Klein–Gordon levels of a spinless particle in the Pöschl–Teller well, from both sides

In the continuum in three dimensions (ħ = c = 1, unit mass), (E − V)²ψ = (1 − ∇²)ψ with V = −2.4 sech²(0.25r). Bound the lowest positive E for ℓ = 3 and ℓ = 4. Errors are relative to the binding energy 1 − E.

Bounds are rounded outwards (lower ones down, upper ones up). Errors come from the printed numbers.

In each sector, and for any φ(r), completing a square gives 1 − ∇² ≥ M = 1 + φ′ + (2ℓ + 2)φ/r − φ². A solution needs (E − V)² ≥ M somewhere, and V ≤ 0, so E ≥ inf L with L = V + √M. From above, a trial energy E < 1 is at or above the level once ⟨(E − V)²⟩ ≥ 1 + ⟨p²⟩ in some state, so any reduced radial function u gives E ≤ ⟨V⟩ + √(1 + ⟨p²⟩ − ⟨V²⟩ + ⟨V⟩²). From a simple start, and with coefficients from convex optimization, each step adds the term that does best and can be rounded and proved in interval arithmetic, with near ties going to the shorter formula. A few of the others, picked by rank, are compared with it, using unrounded and uncertified optima. The tables give L at a few radii, the lower bound's error, and the time to round and prove it. Errors are measured from the middle of a validated node count's interval.

Take ℓ = 3.
1. With φ = 0.99, M = 7.92/r + 0.0199 and L ≥ 0.103, tightest at r ≈ 2.1.
2. Adding r e^(−0.2r) removes 93% of the error. That gain would be 99.9% as large with r/(25 + r²) and 41% with r/(0.5 + r). The constant drops out. With φ = 0.888r e^(−0.2r), M = 1 + 7.992e^(−0.2r) − 0.1776r e^(−0.2r) − 0.788544r²e^(−0.4r) and L ≥ 0.277, tightest at r ≈ 2.3 and 6.4.
3. Adding r/(2 + r) removes 68% of the error. That gain would be 46% as large with r/√(100 + r²) and 4.4% with r e^(−r). With φ = 1.24r e^(−0.2r) − 0.916r/(2 + r), M = 1 + 11.16e^(−0.2r) − 0.248r e^(−0.2r) − 8.244/(2 + r) − 1.5376r²e^(−0.4r) + 2.27168r²e^(−0.2r)/(2 + r) + 0.916r/(2 + r)² − 0.839056r²/(2 + r)² and L ≥ 0.2854, tightest at r ≈ 2.7 and 4.8.
4. Adding r/(25 + r²) removes 45% of the error. That gain would be 56% as large with r e^(−r) and 7.8% with r e^(−0.1r). With φ = r e^(−0.2r) − 0.95r/(2 + r) + 4.623r/(25 + r²), φ′ + 8φ/r = (9 − 0.2r)e^(−0.2r) − 1.9(9 + 4r)/(2 + r)² + 4.623(225 + 7r²)/(25 + r²)² and L ≥ 0.2872, tightest at r ≈ 2.3 and 4.7.
A node count gives 0.289438 < E < 0.289439.
step | L(1) | L(2) | L(2.8) | L(3.7) | L(5) | error | time
1 | 0.562 | 0.107 | 0.164 | 0.343 | 0.593 | 26% | 20 ms
2 | 0.365 | 0.281 | 0.283 | 0.302 | 0.299 | 1.8% | 50 ms
3 | 0.3485 | 0.2923 | 0.2856 | 0.2880 | 0.2859 | 0.57% | 0.1 s
4 | 0.3100 | 0.2883 | 0.2886 | 0.2904 | 0.2881 | 0.32% | 0.2 s
u = r⁴ e^(−1.4r) has ⟨p²⟩ = 1.96, ⟨V⟩ ≈ −1.3655 and ⟨V²⟩ ≈ 2.0446, so the root is about 1.6673 and E ≤ 0.302 (1.8%). u = r^(11/2) e^(−1.97r) has ⟨p²⟩ = 2289731/1100000 ≈ 2.0815736, ⟨V⟩ ≈ −1.4272447 and ⟨V²⟩ ≈ 2.1707351, so the root is about 1.7169350 and E ≤ 0.28970 (0.037%). The Schrödinger level, near 0.5336 with its rest mass, is too high by about 34%.

Take ℓ = 4.
1. With φ = 0.95, M = 9.5/r + 0.0975 and L ≥ 0.302, tightest at r ≈ 2.2 and ∞.
2. Adding r e^(−0.2r) removes 96% of the error. That gain would be 99% as large with r/(25 + r²). The constant drops out. With φ = 0.911r e^(−0.2r), M = 1 + 10.021e^(−0.2r) − 0.1822r e^(−0.2r) − 0.829921r²e^(−0.4r) and L ≥ 0.55, tightest at r ≈ 2.5.
3. Adding r/(2 + r) removes 72% of the error. That gain would be 70% as large with r/√(100 + r²). With φ = 1.2r e^(−0.2r) − 0.748r/(2 + r), M = 1 + 13.2e^(−0.2r) − 0.24r e^(−0.2r) − 8.228/(2 + r) − 1.44r²e^(−0.4r) + 1.7952r²e^(−0.2r)/(2 + r) + 0.748r/(2 + r)² − 0.559504r²/(2 + r)² and L ≥ 0.5583, tightest at r ≈ 2.8 and 5.2.
A node count gives 0.561455 < E < 0.561456.
step | L(2) | L(2.4) | L(3.2) | L(4.2) | L(6) | error | time
1 | 0.314 | 0.306 | 0.409 | 0.603 | 0.863 | 59% | 20 ms
2 | 0.558 | 0.551 | 0.559 | 0.573 | 0.556 | 2.6% | 60 ms
3 | 0.5698 | 0.5607 | 0.5593 | 0.5610 | 0.5660 | 0.72% | 0.1 s
u = r⁵ e^(−1.5r) has ⟨p²⟩ = 9/4 = 2.25, ⟨V⟩ ≈ −1.186110 and ⟨V²⟩ ≈ 1.576790, so the root is about 1.755012 and E ≤ 0.5690 (1.7%). u = r^(13/2) e^(−2.01r) has ⟨p²⟩ = 1252431/520000 ≈ 2.408521, ⟨V⟩ ≈ −1.247730 and ⟨V²⟩ ≈ 1.691098, so the root is about 1.809490 and E ≤ 0.56176 (0.069%).

Without the node counts, the best bounds above put the step from one of these levels to the next between 0.2686 and 0.2746.